Three charges in a plane: a lower bound from the local energy, built term by term

Particles 1, 2 and 3 move in the xy plane with masses 1, 1 and 4 and charges −1, −1 and 2, and their centre of mass is at rest. The distances of 1 and 2 from 3 are a and b, and from each other u. Throughout, ∇² stands for Σ∇ᵢ²/mᵢ and ∇f·∇g for Σ∇ᵢf·∇ᵢg/mᵢ, summed over the moving particles. E is the ground-state energy. In units with ħ = 1, in which the Coulomb energy of unit charges at unit distance is 1,
  H = −∇²/2 + V, with V = −2/a − 2/b + 1/u.
A large variational calculation gives E ≈ −9.48710 (computed), and the continuum starts at −6.4. The task is to prove a lower bound without a basis set.

The configurations are |a − b| ≤ u ≤ a + b. The cosines of the triangle's angles at 1, 2 and 3 are c₁ = (a² + u² − b²)/(2au), c₂ = (b² + u² − a²)/(2bu) and c = (a² + b² − u²)/(2ab). The lowest state is unique and has no nodes, so it is a function of a, b and u that is symmetric in a and b. With Δ = ∇²,
  |∇a|² = 5/4, |∇b|² = 5/4, |∇u|² = 2, ∇a·∇b = c/4, ∇a·∇u = c₁, ∇b·∇u = c₂, Δa = 5/(4a), Δb = 5/(4b), Δu = 2/u.

The local energy of φ = exp(−S) is
  W = Hφ/φ = V + ΔS/2 − |∇S|²/2.
For any state ψ of this form, integration by parts gives ⟨ψ|H − W|ψ⟩ = ∫|∇ψ − ψ∇φ/φ|²/2 ≥ 0, so E ≥ inf W (Barta's inequality). Here S must be finite inside the region. It may have cusps, but no kink across a surface, which would add a delta function to W. W is concave in the coefficients of S, so optimizing them is a convex problem with one constraint for each configuration, and only a few constraints are active. Adding a multiple of f to S changes W at the rate Δf/2 − ∇S·∇f. It can raise the best bound by at most its coefficient times the sum of these rates, weighted by the active constraints' Lagrange multipliers. Limits are for ε → 0⁺. Where W diverges, the constraint is that its leading coefficient is not negative, and the rates are those of that coefficient. The rates use the printed coefficients. Multipliers and optimized values are only computed. The multipliers add up to 1, apart from those where W diverges, and negligible ones are left out. “Proved” means that W ≥ the bound, with its denominators cleared, was verified rigorously for all configurations by Bernstein subdivision. Proved bounds are rounded down, and the gaps and their percentages come from the bounds and E as printed.

Start with S = α(a + b) + βu, for which
  W = (5α − 16)/(8a) + (5α − 16)/(8b) + (β + 1)/u − 5α²/4 − β² − α²c/4 − αβc₁ − αβc₂.
With β = 0 and α = 3.2, E ≥ −15.4 is proved, which leaves a gap of 5.9 to the computed E.
At the optimum, the active constraints are:
  (1) a = 1/ε + 0.5, b = 0.5, u = 1/ε (particle 1 far away, in line on the same side of 3): W → −3α²/2 − β² + 5α/4 − 4, multiplier 1
  (2) a = 0.5 + ε, b = ε, u = 0.5 (particle 2 at 3, in line on the same side of 3): εW → 5α/8 − 2, multiplier 13
Constraint (1) lies on a = 1/ε + b, u = 1/ε, where
  W → (5α − 16)/(8b) − 3α²/2 − β².

Each new term comes from a scan of simple ones, with constants sized from the variational wave function. Every candidate in turn is added, with all the coefficients roughly optimized, and one is picked by how much of the gap it closes, with a penalty for a long Δf. The other candidates shown are sampled afterwards, favouring those that gain, but leaving out any that beat it or nearly tie. Pairs of the candidates shown are tried too, though some may be skipped. A pair is kept only if it looks clearly better than those tried that include the term picked and have no tiny coefficient. The search also tries dropping a term that it added earlier, or changing any constant in it. These tries are reported only when they are adopted.

Round 1. About 120 candidates are tried for a term γf, including these:
  f = ln(1 + a) + ln(1 + b), Δf = 5/(4a(1 + a)) − 5/(4(1 + a)²) + 5/(4b(1 + b)) − 5/(4(1 + b)²).
  f = ln(0.1 + (a − u)²) + ln(0.1 + (b − u)²).
  f = ln(0.05 + (a − u)²) + ln(0.05 + (b − u)²).
  f = ab/(a + b), Δf = (5a⁴ − 3a³b − 3ab³ − 2abu² + 5b⁴)/(4ab(a + b)³).
The rates are left out, because not all their weighted sums are reliable.
With all the coefficients optimized again:
  f | best γ | bound
  ln(1 + a) + ln(1 + b) | 2.3 | −12.1
  ln(0.1 + (a − u)²) + ln(0.1 + (b − u)²) | no gain (meaning under about 1% of what is left to gain)
  ln(0.05 + (a − u)²) + ln(0.05 + (b − u)²) | no gain
  ab/(a + b) | 0.62 | −12.9
Keep ln(1 + a) + ln(1 + b), so that S = α(a + b) + βu + γ(ln(1 + a) + ln(1 + b)).
With γ = 2.4, β = 0.4 and α = 1, E ≥ −12.1 is proved, which leaves a gap of 2.6.
At the optimum, the active constraint is:
  (1) a = 0.558, b = 0.09, u = 0.514 (57° apart as seen from 3): multiplier 1

Round 2. About 110 candidates are tried for a term δf, including these:
  f = u²/(a + b), Δf = 8/(a + b) − 5u²/(4a(a + b)²) − 5u²/(4b(a + b)²) − 4u(c₁ + c₂)/(a + b)² + u²(5 + c)/(a + b)³.
  f = au/(a + u) + bu/(b + u).
  f = ab/(a + b + u), Δf = (4a⁴ − 8a³b + 5a³u + 2a²u² − 8ab³ − 2abu² + 4b⁴ + 5b³u + 2b²u² − u⁴)/(4abu(a + b + u)²).
  f = ln(0.5 + (a − u)²) + ln(0.5 + (b − u)²).
With all the coefficients optimized again:
  f | rate at (1) | best δ | bound
  u²/(a + b) | 4.4 | 0.29 | −11.21
  au/(a + u) + bu/(b + u) | −0.73 | −0.73 | −11.78
  ab/(a + b + u) | 0.86 | 1.3 | −11.04
  ln(0.5 + (a − u)²) + ln(0.5 + (b − u)²) | 1.4 | 0.13 | −11.93
Keep ab/(a + b + u), so that S = α(a + b) + βu + γ(ln(1 + a) + ln(1 + b)) + δab/(a + b + u).
With δ = 1.3, γ = 0.9, β = 0.3 and α = 1.8, E ≥ −11.06 is proved, which leaves a gap of 1.6.
At the optimum, the active constraints are:
  (1) a = 0.73, b = 0.127, u = 0.659 (52° apart as seen from 3): multiplier 0.8
  (2) a = 0.125, b = 0.065, u = 0.19 (in line on opposite sides of 3): multiplier 0.2

Round 3. About 110 candidates are tried for a term ηf, including these:
  f = ln(0.1 + a²) + ln(0.1 + b²), Δf = 5/(0.1 + a²) − 5a²/(0.1 + a²)² + 5/(0.1 + b²) − 5b²/(0.1 + b²)².
  f = ab/(a + b).
  f = u²/(0.3 + a + b), Δf = 8/(0.3 + a + b) − 5u²/(4a(0.3 + a + b)²) − 5u²/(4b(0.3 + a + b)²) − 4u(c₁ + c₂)/(0.3 + a + b)² + u²(5 + c)/(0.3 + a + b)³.
  f = (b − u)²/(1 + a)² + (a − u)²/(1 + b)².
  f = a²/(1 + a + b + u) + b²/(1 + a + b + u).
With all the coefficients optimized again:
  f | rates at (1), (2) | weighted sum | best η | bound
  ln(0.1 + a²) + ln(0.1 + b²) | 1.4, 31 | 7.3 | 0.045 | −10.89
  ab/(a + b) | −0.59, −1.2 | −0.71 | −0.89 | −10.63
  u²/(0.3 + a + b) | 3.0, −0.46 | 2.3 | 0.28 | −10.58
  (b − u)²/(1 + a)² + (a − u)²/(1 + b)² | 1.9, −0.44 | 1.4 | 0.36 | −10.88
  a²/(1 + a + b + u) + b²/(1 + a + b + u) | −0.81, 2.4 | −0.17 | −0.89 | −10.90
Keep u²/(0.3 + a + b), so that S = α(a + b) + βu + γ(ln(1 + a) + ln(1 + b)) + δab/(a + b + u) + ηu²/(0.3 + a + b).
With η = 0.3, δ = 1.3, γ = 1.2, β = −0.11 and α = 1.65, E ≥ −10.61 is proved, which leaves a gap of 1.1.
At the optimum, the active constraints are:
  (1) a = 0.69, b = 0.18, u = 0.51 (in line on the same side of 3): multiplier 0.56
  (2) a = 0.375, b = 0.095, u = 0.47 (in line on opposite sides of 3): multiplier 0.44
  (3) a = 1/ε + ε, b = ε, u = 1/ε (particle 2 at 3, particle 1 far away, in line on the same side of 3): εW → 5α/8 + 5γ/8 + 5δ/16 − 5η/8 − 2, multiplier 1.1
  (4) a = 0.5ε, b = 0.5ε, u = ε (both at 3, in line on opposite sides of 3): εW → 5α/2 + β + 5γ/2 + δ/32 − 7, multiplier 0.22

Round 4. About 110 candidates are tried for a term ζf, including these:
  f = (a − b)²/(0.5 + u), Δf = 5(a − b)/(2a(0.5 + u)) − 5(a − b)/(2b(0.5 + u)) + (5 − c)/(0.5 + u) − 2(a − b)²/(u(0.5 + u)²) + 4(a − b)(c₂ − c₁)/(0.5 + u)² + 4(a − b)²/(0.5 + u)³.
  f = ln(3 + a + u) + ln(3 + b + u), Δf = 5/(4a(3 + a + u)) + 2/(u(3 + a + u)) − (13 + 8c₁)/(4(3 + a + u)²) + 5/(4b(3 + b + u)) + 2/(u(3 + b + u)) − (13 + 8c₂)/(4(3 + b + u)²).
  f = ln(1 + a + u) + ln(1 + b + u), Δf = 5/(4a(1 + a + u)) + 2/(u(1 + a + u)) − (13 + 8c₁)/(4(1 + a + u)²) + 5/(4b(1 + b + u)) + 2/(u(1 + b + u)) − (13 + 8c₂)/(4(1 + b + u)²).
  f = au/(a + u) + bu/(b + u).
  f = (b − u)²/(0.1 + a)² + (a − u)²/(0.1 + b)².
  f = ln(0.2 + a + b − u), Δf = 5/(4a(0.2 + a + b − u)) + 5/(4b(0.2 + a + b − u)) − 2/(u(0.2 + a + b − u)) − (9 + c − 4c₁ − 4c₂)/(2(0.2 + a + b − u)²).
  f = au/(0.3 + a + u)² + bu/(0.3 + b + u)².
With all the coefficients optimized again:
  f | rates at (1), (2), (3), (4) | weighted sum | best ζ | bound
  (a − b)²/(0.5 + u) | −2.1, 1.3, −1.3, 0 | −2.0 | −0.24 | −10.28
  ln(3 + a + u) + ln(3 + b + u) | 0.16, −1.8, 0, 1.5 | −0.37 | −0.36 | −10.53
  ln(1 + a + u) + ln(1 + b + u) | 0.031, −4.9, 0, 4.5 | −1.1 | −0.054 | −10.55
  au/(a + u) + bu/(b + u) | −2.1, −0.46, 0.63, 0.89 | −0.49 | −0.39 | −10.47
  (b − u)²/(0.1 + a)² + (a − u)²/(0.1 + b)² | −15, −53, 0, 0 | −32 | −0.0017 | −10.54
  ln(0.2 + a + b − u) | −20, 31, 3.1, 7.5 | 7.5 | 0.013 | −10.54
  au/(0.3 + a + u)² + bu/(0.3 + b + u)² | −1.8, −0.82, 0, 0 | −1.4 | −0.35 | −10.34
Keep (a − b)²/(0.5 + u), so that S = α(a + b) + βu + γ(ln(1 + a) + ln(1 + b)) + δab/(a + b + u) + ηu²/(0.3 + a + b) + ζ(a − b)²/(0.5 + u).
With ζ = −0.24, η = 0.37, δ = 0.6, γ = 0.9, β = −0.3 and α = 2.03, E ≥ −10.32 is proved, which leaves a gap of 0.83.
At the optimum, the active constraints are:
  (1) a = 0.528, b = 0.204, u = 0.385 (37° apart as seen from 3): multiplier 0.63
  (2) a = 0.6, b = 0.086, u = 0.686 (in line on opposite sides of 3): multiplier 0.37
  (3) a = 1.18ε, b = 0.18ε, u = 1.36ε (both at 3, in line on opposite sides of 3): the coefficient of 1/ε in W, multiplier 0.36

Round 5. About 110 candidates are tried for a term κf, including these:
  f = 1/(0.3 + a + b), Δf = −5/(4a(0.3 + a + b)²) − 5/(4b(0.3 + a + b)²) + (5 + c)/(0.3 + a + b)³.
  f = au/(3 + a + u)² + bu/(3 + b + u)².
  f = au/(0.3 + a + u)² + bu/(0.3 + b + u)².
  f = b(a − u)/(0.3 + a + u) + a(b − u)/(0.3 + b + u).
  f = (a − b)²/(0.3 + a + b)³, Δf = 5(a − b)/(2a(0.3 + a + b)³) − 5(a − b)/(2b(0.3 + a + b)³) + (5 − c)/(0.3 + a + b)³ − 15(a − b)²/(4a(0.3 + a + b)⁴) − 15(a − b)²/(4b(0.3 + a + b)⁴) + 6(5 + c)(a − b)²/(0.3 + a + b)⁵.
With all the coefficients optimized again:
  f | rates at (1), (2), (3) | weighted sum | best κ | bound
  1/(0.3 + a + b) | 6.2, −0.45, −44 | −12 | −0.015 | −10.18
  au/(3 + a + u)² + bu/(3 + b + u)² | −0.066, 0.018, 0 | −0.035 | −1.1 | −10.27
  au/(0.3 + a + u)² + bu/(0.3 + b + u)² | −2.2, 0.10, 0 | −1.3 | −0.34 | −10.07
  b(a − u)/(0.3 + a + u) + a(b − u)/(0.3 + b + u) | −1.9, 2.2, 0 | −0.38 | no gain
  (a − b)²/(0.3 + a + b)³ | 3.9, −0.75, 0 | 2.2 | 0.018 | −10.25
Keep au/(0.3 + a + u)² + bu/(0.3 + b + u)², so that S = α(a + b) + βu + γ(ln(1 + a) + ln(1 + b)) + δab/(a + b + u) + ηu²/(0.3 + a + b) + ζ(a − b)²/(0.5 + u) + κ(au/(0.3 + a + u)² + bu/(0.3 + b + u)²).
With κ = −0.34, ζ = −0.26, η = 0.3, δ = 0.68, γ = 1.4, β = −0.25 and α = 1.635, E ≥ −10.09 is proved, which leaves a gap of 0.60.

In all, S = 1.635(a + b) − 0.25u + 1.4(ln(1 + a) + ln(1 + b)) + 0.68ab/(a + b + u) + 0.3u²/(0.3 + a + b) − 0.26(a − b)²/(0.5 + u) − 0.34(au/(0.3 + a + u)² + bu/(0.3 + b + u)²)
gives E ≥ −10.09. The gap is 10% of the first one, and 20% of the binding energy. Optimized, all the terms give −10.07, and leaving out one that was added earlier would give:
  without ln(1 + a) + ln(1 + b): −12.9
  without ab/(a + b + u): −10.26
  without u²/(0.3 + a + b): −10.55
  without (a − b)²/(0.5 + u): −10.34